Moment hierarchy for the spin-1/2 XXZ model on the stacked triangular lattice, J = (1, 0.3), Δ = 0.5

Spins 1/2 with Pauli matrices X, Y, Z sit on the infinite stacked triangular lattice (identical layers directly above each other). Its 3D cell has one site (A), and A(1,0,0) is A shifted by (1,0,0) cells. Each cell's four bonds form two symmetry classes:
class 1, J₁ = 1: A–A(1,0,0), A–A(0,1,0), A–A(1,−1,0) (in a layer, making sheets)
class 2, J₂ = 0.3: A–A(0,0,1) (between layers, making chains)
H = Σ J (XᵢXⱼ + YᵢYⱼ + Δ ZᵢZⱼ) counts each bond once, with Δ = 0.5. Bound the ground-state energy per site, e.

Bounds and proved ranges are rounded outwards (lower ends down, upper ends up). Gaps and percentages come from the printed numbers.

Let t₁, t₂ be the means of ⟨XX + YY⟩ over each class and z₁, z₂ those of ⟨ZZ⟩ over each class. Then e = 3t₁ + 0.3 t₂ + 1.5 z₁ + 0.15 z₂. Averaged over spin rotations about z, a bond has ⟨XX⟩ = ⟨YY⟩ = t/2. Squares give a first bound. Products are symmetrized, so that anticommuting strings cancel, and a string outside H is bounded by ±1.
Call A site 0 and A(1,0,0), A(−1,0,0), A(0,1,0), A(0,−1,0), A(1,−1,0), A(−1,1,0), A(0,0,1), A(0,0,−1) sites 1 to 8, with T₁ = X₀X₁+X₀X₂+X₀X₃+X₀X₄+X₀X₅+X₀X₆+Y₀Y₁+Y₀Y₂+Y₀Y₃+Y₀Y₄+Y₀Y₅+Y₀Y₆, T₂ = X₀X₇+X₀X₈+Y₀Y₇+Y₀Y₈, T₃ = Z₀Z₁+Z₀Z₂+Z₀Z₃+Z₀Z₄+Z₀Z₅+Z₀Z₆ and T₄ = Z₀Z₇+Z₀Z₈. For V = 8.1 + T₁ + 0.3 T₂ + 0.6 T₃ + 0.2 T₄,
  0 ≤ V² = 65.61 + 16.2 T₁ + 4.86 T₂ + 9.72 T₃ + 3.24 T₄ + T₁² + 0.6 T₁T₂ + 1.2 T₁T₃ + 0.4 T₁T₄ + 0.09 T₂² + 0.36 T₂T₃ + 0.12 T₂T₄ + 0.36 T₃² + 0.24 T₃T₄ + 0.04 T₄².
On average T₁ = 6t₁, T₂ = 2t₂, T₃ = 6z₁, T₄ = 2z₂, T₁² ≤ 48 + 12t₁ − 12z₁, T₁T₂ ≤ 24, T₁T₃ = −6t₁, T₁T₄ = 0, T₂² ≤ 8 − 4z₂, T₂T₃ = 0, T₂T₄ = −2t₂, T₃² ≤ 24 + 12z₁, T₃T₄ ≤ 12 and T₄² ≤ 4, so 102t₁ + 9.48 t₂ + 50.64 z₁ + 6.12 z₂ ≥ −140.41.
Multiplying by 1/34 gives e ≥ −4.12971 + R, with the remainder R = 0.02118 t₂ + 0.01059 z₁ − 0.03 z₂ (rounded away from zero). Since t₂ ≥ −2, z₁ ≥ −1 and z₂ ≤ 1, R ≥ −0.08295. So e ≥ −4.2127.

Any state bounds e from above. These repeat a unit along the given cell vectors, perhaps with commuting or disjoint gates on top, so that interval arithmetic can evaluate them on the infinite lattice.
optimized unit | repeated by | e ≤
six unentangled spins | (2,−1,0) (1,1,0) (0,0,2) | −1.8 + 10⁻⁶
six spins with 24 commuting gates exp(−iθSᶻSᶻ), one a bond, in local axes | (2,−1,0) (1,1,0) (0,0,2) | −2.0435
one 6-site cluster | (2,−1,0) (1,1,0) (0,0,2) | −1.8881
one 6-site cluster joined by two 3-site gates | (2,−1,0) (1,1,0) (0,0,2) | −1.9948

The matrix ⟨P†Q⟩ over any list of operators is positive semidefinite in every state. A ground state averaged over symmetries keeps its energy, so entries can be equated under translations and 24 point operations, and many vanish or coincide by spin symmetries and time reversal. Optimizing over the remaining entries, or moments, is a semidefinite program, whose dual certificate is verified in interval arithmetic. The list is centred on A, with 1 included, and reach is the sum of an operator's sites' distances from the centre, in bonds. For example, with A, A(1,0,0), A(0,0,1), A(−1,0,0) as sites 0 to 3, the matrix's real part includes
P \ Q | X₀ | X₁ | X₂ | iZ₀Y₂ | iZ₀Y₃
X₀ | 1 | (1/2)t₁ | (1/2)t₂ | (1/2)t₂ | (1/2)t₁
X₁ | (1/2)t₁ | 1 | ⟨X₁X₂⟩ | 0 | 0
X₂ | (1/2)t₂ | ⟨X₁X₂⟩ | 1 | −z₂ | 0
iZ₀Y₂ | (1/2)t₂ | 0 | −z₂ | 1 | ⟨X₁X₂⟩
iZ₀Y₃ | (1/2)t₁ | 0 | 0 | ⟨X₁X₂⟩ | 1

rung | operators added (how many) | moments | e ≥ | relative gap to −2.0435 | uncertified t₁, t₂, z₁, z₂ | seconds
1 | X, Y, Z to reach 1 (27); H's own bond strings to reach 1 (24) | 12 | −2.8504 | 39% | −0.72, −1.01, −0.24, −0.14 | <0.1
2 | X, Y, Z to reach 3 (273); H's own bond strings to reach 2 (42) | 120 | −2.7845 | 36% | −0.66, −0.87, −0.32, −0.40 | 0.2
3 | other Pauli strings on bonds to reach 2 (84) | 141 | −2.3732 | 16% | −0.60, −0.83, −0.20, −0.14 | 0.3
4 | products of spins two steps apart to reach 2 (432) | 605 | −2.3137 | 13% | −0.59, −0.81, −0.18, −0.12 | 2
5 | X, Y, Z to reach 4 (567); H's own bond strings to reach 4 (246); other Pauli strings on bonds to reach 4 (492) | 2142 | −2.2798 | 12% | −0.59, −0.79, −0.18, −0.10 | 14
Three-spin products live on connected triples.

Starting from rung 4's −2.3137, each group of operators is either dropped or extended by one shell, and the extensions' gains were used to choose rung 5:
operators | e ≥ if dropped | next reach (how many) | moments | e ≥ if extended
X, Y, Z | −2.3696 | 4 (567) | 695 | −2.2885
H's own bond strings | −2.3241 | 3 (174) | 1054 | −2.3127
other Pauli strings on bonds | −2.3502 | 3 (348) | 1115 | −2.2935
products of spins two steps apart | −2.3732 | 3 (864) | 1437 | −2.3109
three-spin products | absent | 2 (756) | 1484 | −2.2865
Dropping products of spins two steps apart costs most, 0.0595 or 22% of that rung's gap. Of the extensions that were run, that of three-spin products gains most, 0.0272 or 10% of that rung's gap.

Rung 5 raises the −4.2127 worked out above to −2.2798, with a separate certificate that isn't printed. So −2.2798 ≤ e ≤ −2.0435, which is 0.2435 to 0.4798 below the unentangled state's −1.8. Diagonalizing 12 sites with periods (2,0,1) (2,−2,−1) (0,2,−1) gives an uncertified −2.1539. Minimizing and maximizing a mean under rung 4 and e ≤ −2.0435 bounds it too.
symmetry-averaged mean | rung 5, uncertified | best trial state | proved range
t₁ | −0.588 | −0.524 | −0.605 to −0.436
t₂ | −0.790 | −0.921 | −1.217 to 0.290
z₁ | −0.176 | −0.124 | not run
z₂ | −0.104 | −0.057 | −0.545 to 0.340
XX on A–A(1,0,1) (2 steps) | 0.180 | not run | −0.079 to 0.267
XX on A–A(1,1,0) (2 steps) | 0.363 | not run | −0.027 to 0.524
XX on A–A(1,1,1) (3 steps) | −0.347 | not run | −0.547 to 0.239
XX on A–A(2,0,1) (3 steps) | 0.165 | not run | not run
XX on A–A(1,1,2) (4 steps) | 0.341 | not run | not run

At other values of Δ, rung 4 and a state with commuting gates, its repeating unit and angles chosen afresh for each row, give these bounds, beside the rung's uncertified means:
Δ | e ≥ | e ≤ | relative gap | t₁ | t₂ | z₁ | z₂ | XX on A–A(1,0,1)
−0.1 | −1.9771 | −1.8526 | 6.7% | −0.58 | −0.98 | −0.16 | −0.15 | 0.22
0.1 | −2.0839 | −1.9050 | 9.4% | −0.59 | −0.90 | −0.17 | −0.13 | 0.20
0.3 | −2.1971 | −1.9696 | 12% | −0.59 | −0.85 | −0.18 | −0.12 | 0.19
0.7 | −2.4328 | −2.1245 | 15% | −0.59 | −0.77 | −0.19 | −0.12 | 0.18
0.9 | −2.5625 | −2.2112 | 16% | −0.57 | −0.67 | −0.22 | −0.18 | 0.15
1.3 | −2.9666 | −2.5346 | 17% | −0.46 | −0.40 | −0.33 | −0.48 | 0.08